Bazley's bounds for a two-electron quantum dot, with screened Coulomb repulsion

Two electrons in ℝ² have H = ½(p₁² + p₂² + r₁² + r₂²) + V in oscillator units, with V = 80/(0.25r + r³) at distance r. E is the lowest level with relative angular momentum 4 (a singlet) and an unexcited centre of mass.

Bounds are rounded outwards (lower ones down, upper ones up). Gaps come from the printed numbers.

Write the state as f(r) times the free r⁴ exp(−r²/4). On f, H = 6 + K + V, and means ⟨…⟩ have the weight r⁹ exp(−r²/2). Here Krᵏ = k rᵏ − k(k + 8) rᵏ⁻², so Kr² = −20 + 2r² and Kr⁴ = −48r² + 4r⁴. ⟨Krᵏ⟩ = 0 and ⟨r⟩ = μ = (315/128)√(π/2) ≈ 3.084328 give ⟨r²⟩ = 10, ⟨r³⟩ = 11μ, ⟨r⁴⟩ = 120, ⟨r⁵⟩ = 143μ, ⟨r⁶⟩ = 1680, ⟨r⁷⟩ = 2145μ, ⟨r⁸⟩ = 26880, ⟨r⁹⟩ = 36465μ and ⟨r¹¹⟩ = 692835μ.

K has eigenfunctions f₀ = 1, f₁ = 1 − (1/10)r² and f₂ = 1 − (1/5)r² + (1/120)r⁴, at 0, 2 and 4, and ⟨f₁²⟩ = ⟨1 − (1/5)r² + (1/100)r⁴⟩ = 1 − 2 + 6/5 = 1/5 and ⟨f₂²⟩ = ⟨1 − (2/5)r² + (17/300)r⁴ − (1/300)r⁶ + (1/14400)r⁸⟩ = 1 − 4 + 34/5 − 28/5 + 28/15 = 1/15. If P projects on the first n, Schwarz's inequality gives Bazley's V ≥ P(PV⁻¹P)⁻¹P. K plus this smaller operator is an n × n matrix with all other levels untouched, so its levels are lower bounds. V⁻¹ = (0.25r + r³)/80 needs
⟨f₀|0.25r + r³|f₀⟩ = ⟨(1/4)r + r³⟩ = (1/4)μ + 11μ = (45/4)μ
⟨f₀|0.25r + r³|f₁⟩ = ⟨(1/4)r + (39/40)r³ − (1/10)r⁵⟩ = (1/4)μ + (429/40)μ − (143/10)μ = −(133/40)μ
⟨f₁|0.25r + r³|f₁⟩ = ⟨(1/4)r + (19/20)r³ − (79/400)r⁵ + (1/100)r⁷⟩ = (1/4)μ + (209/20)μ − (11297/400)μ + (429/20)μ = (1563/400)μ
⟨f₀|0.25r + r³|f₂⟩ = ⟨(1/4)r + (19/20)r³ − (19/96)r⁵ + (1/120)r⁷⟩ = (1/4)μ + (209/20)μ − (2717/96)μ + (143/8)μ = (131/480)μ
⟨f₁|0.25r + r³|f₂⟩ = ⟨(1/4)r + (37/40)r³ − (703/2400)r⁵ + (9/320)r⁷ − (1/1200)r⁹⟩ = (1/4)μ + (407/40)μ − (100529/2400)μ + (3861/64)μ − (2431/80)μ = −(7303/4800)μ
⟨f₂|0.25r + r³|f₂⟩ = ⟨(1/4)r + (9/10)r³ − (463/1200)r⁵ + (67/1200)r⁷ − (191/57600)r⁹ + (1/14400)r¹¹⟩ = (37151/19200)μ.
Normalized, V⁻¹ ≈ [[0.4337, −0.2866, 0.04075], [−0.2866, 0.7533, −0.5080], [0.04075, −0.5080, 1.119]], which is inverted before rounding.
n = 1 gives the level 80/((45/4)μ) ≈ 2.306, but f₁ stays at 2, so only E − 6 ≥ 2.
For n = 2, inverting and adding K gives [[3.080, 1.172], [1.172, 3.774]], with lowest eigenvalue 3.427 − √(0.347² + 1.172²) ≈ 2.205 < 4, so E − 6 ≥ 2.204.
For n = 3, inverting and adding K gives [[3.39360, 1.74115, 0.66685], [1.74115, 4.80671, 1.21076], [0.66685, 1.21076, 5.41902]], with lowest eigenvalue 2.215 < 6, so E − 6 ≥ 2.215.

Rayleigh–Ritz in the same functions gives upper bounds. Here are the bounds on E − 6, with gaps relative to V's shift of this level, about 2.22.
n | lower | upper | gap
1 | 2.000 | 3.735 | 78%
2 | 2.204 | 2.243 | 1.8%
4 | 2.2179 | 2.2195 | 0.072%
8 | 2.218857 | 2.218874 | 0.00077%
16 | 2.218870052 | 2.218870071 | 8.6×10⁻⁷%
32 | 2.21887005980 | 2.21887006068 | 4.0×10⁻⁸%
Even functions miss the cusp f′(0)/f(0) = 320/9. Altogether 8.21887005980 ≤ E ≤ 8.21887006068.